Barta's bound for the Heisenberg model on a 14-site fragment of the square lattice

For 14 spins 1/2, H = Σ Sᵢ·Sⱼ over 18 bonds: 1–3, 2–3, 2–5, 3–6, 4–5, 4–8, 5–6, 5–9, 6–7, 6–10, 7–11, 8–9, 9–10, 9–12, 10–11, 10–13, 12–13, 13–14. Bound the lowest energy E with total Sᶻ = 0, and the step from E to the lowest energy with Sᶻ = 1.

Bounds are rounded outwards (lower ones down, upper ones up) unless marked “about”. Errors and the step's range come from the printed bounds.

Rotating the sublattice {1,2,4,6,9,11,13} by π about z (Marshall) makes every exchange element −1/2, so E ≥ min Hψ/ψ for any ψ > 0 on the 3432 configurations with 7 spins down. By Lieb–Mattis the ground state has spin (7 − 7)/2 = 0, so E is its energy. If a counts antiparallel bonds, ψ = 1 has Hψ/ψ = 4.5 − a. As a is at most 18 and averages 18×2×7×7/(14×13) = 126/13, −13.5 ≤ E ≤ −5.192.

Take ψ = tᵃ with t = 1.29. Exchanging an antiparallel bond's spins adds −½t^(the change in a) to the diagonal energy. The worst configuration at each a:
a | configurations | down spins of the worst | Hψ/ψ
18 | 2 | {1,2,4,6,9,11,13} | −4.5 − ½(4t⁻² + 2t⁻³ + 6t⁻⁴ + 2t⁻⁵ + 4t⁻⁶) ≥ −7.965
16 | 10 | {1,2,6,8,9,11,13} | −3.5 − ½(t² + 6t⁻² + 2t⁻³ + 4t⁻⁴ + 2t⁻⁵ + t⁻⁶) ≥ −7.712
15 | 20 | {1,2,5,7,8,10,12} | −3 − ½(t + 1 + t⁻¹ + 5t⁻² + t⁻³ + 5t⁻⁴ + t⁻⁶) ≥ −7.280
14 | 86 | {1,2,4,7,9,10,13} | −2.5 − ½(t² + 4 + 2t⁻¹ + 7t⁻²) ≥ −8.211
13 | 136 | {1,2,4,7,9,10,12} | −2 − ½(t + 5 + 2t⁻¹ + 5t⁻²) ≥ −7.423
12 | 370 | {1,2,4,9,10,11,13} | −1.5 − ½(t⁶ + t² + 2 + 2t⁻¹ + 6t⁻²) ≥ −8.215
11 | 472 | {1,2,4,9,10,11,12} | −1 − ½(t⁴ + t² + 2t + 3 + t⁻¹ + 3t⁻²) ≥ −7.296
10 | 666 | {1,2,8,9,10,11,13} | −0.5 − ½(t⁶ + 3t² + 4 + 2t⁻¹) ≥ −8.076
9 | 776 | {1,2,5,7,8,9,12} | −½(t⁶ + t³ + t² + t + 5) ≥ −7.355
8 | 474 | {1,3,8…12} | 0.5 − ½(t⁶ + 3t² + 4t) ≥ −6.881
7 | 252 | {2…7,12} | 1 − ½(t⁶ + t⁴ + 3t² + t + 1) ≥ −6.330
6 | 134 | {1,8…13} | 1.5 − ½(2t⁶ + 4t²) ≥ −6.437
5 | 24 | {1,2,4,5,8,9,12} | 2 − ½(2t⁶ + t³ + t + 1) ≥ −4.827
4 | 10 | {1…7} | 2.5 − ½(2t⁶ + 2t²) ≥ −3.773
So E ≥ −8.215. Raising t worsens the row a = 12, and lowering it a = 14. Numerically, those values of a hold 20% and 22% of the true state's weight.

For comparison, H is the sum of the stars of 1, 2, 3 and 4 bonds around {1,2,4,6,9,11,13}, with the minima −(1 + 2)/4, −(2 + 2)/4, −(3 + 2)/4 and −(4 + 2)/4, so E ≥ −0.75 − 3×1 − 1.25 − 2×1.5 = −8.

The eigenvector certifies −7.05069 ≤ E ≤ −7.05068. Barta's and Rayleigh's bounds, each optimized, with parameters counted after symmetry and errors relative to that upper end:
  tᵃ (1 parameter): −8.212 (16%) and −6.672 (5.4%)
  a factor per bond (11 parameters): −7.683 (9.0%) and −6.888 (2.3%)
  + pairs at distance 2 (24 parameters, 0.1 s): −7.458 (5.8%) and −6.970 (1.1%)
  + all pairs (42 parameters, 0.2 s): −7.300 (3.5%) and −7.011 (0.56%)
Rayleigh's best t is about 1.424, and at its unrounded value Barta's bound is about −10.9.

With 6 spins down, such functions give [−7.146, −6.824]. So by them alone the singlet–triplet gap lies between −7.146 + 7.011 = −0.135 and −6.824 + 7.3 = 0.476, which doesn't even show its sign. That sector's eigenvector certifies [−6.84553, −6.84552], and the two eigenvectors narrow the difference to [0.20515, 0.20517].